How much do the electrons of U⁸³⁺ repel?

U⁸³⁺ (fluorine-like uranium) has 9 electrons and a fixed nucleus, with H = Σᵢ(−½∇ᵢ² − 92/rᵢ) + W (continuum, nonrelativistic, atomic units), where W sums 1/rᵢⱼ over 36 pairs. Bound ⟨W⟩ and ⟨Σ1/rᵢ⟩ in an exact ground state, of energy E.

Bounds are rounded outwards (lower ones down, upper ones up). The gap and percentages come from the printed numbers.

The Hartree–Fock determinant 1s² 2s² 2p⁵ ²P° gives E ≤ −15224. So for any number t, a lower bound L on H + tW gives, in the ground state, t⟨W⟩ ≥ L − E ≥ L + 15224. Smearing the 9 electrons to Gaussians of width s lowers their repulsion, and their difference from a screening charge (charges q shaped like exp(−r²/a²)) has a positive Coulomb energy. Dropping that square gives Onsager's inequality W ≥ Σᵢu(rᵢ) − D, with u(r) = maxₛ[Σq erf(r/√(a² + s²))/r − 1/(√(2π)s)] and D = ΣΣqq′/√(π(a² + a′²)). That leaves independent electrons, whose lowest levels we add up. At t = 0, (q, a) = (1.56, 0.016), (3.35, 0.04), (4.08, 0.072) gives D ≤ 686.35 (the unrounded sum of self-energies near 60.7, 112, 92.2 and cross terms near 137, 97.4, 187). At a few radii, with one term for each Gaussian and the smeared electron's self-energy last, adding the terms as rounded:

r | best s | u(r) | screened charge 92 − ru
0.01 | 0.012 | 81 + 89 + 63 − 33 = 200 | 90.0
0.02 | 0.015 | 63 + 82 + 61 − 27 = 179 | 88.4
0.05 | 0.026 | 30.6 + 57.7 + 52.6 − 15.3 = 125.6 | 85.7
0.1 | 0.049 | 15.5 + 32.7 + 36.5 − 8.1 = 76.6 | 84.3
0.2 | 0.11 | 7.7 + 16.5 + 19.8 − 3.6 = 40.4 | 83.9

Lower bounds on the filled levels of −½∇² − 92/r + u are 1s² −4045.59, 2s² −946.73, 2p⁵ −933.88, so E ≥ −14654.04 − 686.35 ≥ −15341. That gap, 117 or 0.77% of the upper bound's size, gets divided by t, so t can't be small, while a large t distorts the atom.

The ground state's kinetic energy is |E| (virial theorem), so rescaling it gives the sharper 2|E| − t⟨W⟩ ≤ 2√(|E||L|). As |E| − √(|E||L|) grows with |E| here, 15224 may stand for |E|. The table shows both versions.

t | L | ⟨W⟩, plain | ⟨W⟩, rescaled
−1 | −15870 | ≤ 646 | ≤ 640
−0.95 | −15844 | ≤ 653 | ≤ 647
−0.7 | −15710 | ≤ 695 | ≤ 689
−0.5 | −15604 | ≤ 760 | ≤ 756
−0.2 | −15446 | ≤ 1110 | ≤ 1106
0.7 | −14980 | ≥ 348 | ≥ 349
1.5 | −14576 | ≥ 432 | ≥ 436
2 | −14329 | ≥ 447 | ≥ 454
3 | −13848 | ≥ 458 | ≥ 469
5 | −12935 | ≥ 457 | ≥ 476
7 | −12092 | ≥ 447 | ≥ 473

At t = −1, the repulsion is gone, and L = −92²(2/2 + 7/8). Hence ⟨W⟩ ≤ 2(15224 − √(15224 × 15870))/(−1) ≤ 640.

At t = 5, with u and D multiplied by 6, (q, a) = (1.59, 0.017), (3.04, 0.045), (4.34, 0.087) gives 6D ≤ 3485.05 (the unrounded sum of self-energies near 356, 492, 518 and cross terms near 680, 527, 912) and, per electron, the lower bounds 1s² −3246.88, 2s² −463.77, 2p⁵ −405.68, so H + tW ≥ −9449.70 − 3485.05 ≥ −12935. Hence ⟨W⟩ ≥ 2(15224 − √(15224 × 12935))/5 ≥ 476.

So 476 ≤ ⟨W⟩ ≤ 640, around the determinant's 634. The width is 26% of that value and 1.4 times the energy gap, and rescaling removed 13% of the plain interval. The virial theorem also gives 92⟨Σ1/rᵢ⟩ = ⟨W⟩ + 2|E|, so ⟨Σ1/rᵢ⟩ is between (476 + 30448)/92 ≥ 336.1 and (640 + 30682)/92 ≤ 340.5. The determinant has 2 × 91.52 + 2 × 22.15 + 5 × 22.11 ≈ 337.9, subshell by subshell. The ratio of repulsion to nuclear attraction, ⟨W⟩/(⟨W⟩ + 2|E|), lies between 0.015 and 0.021.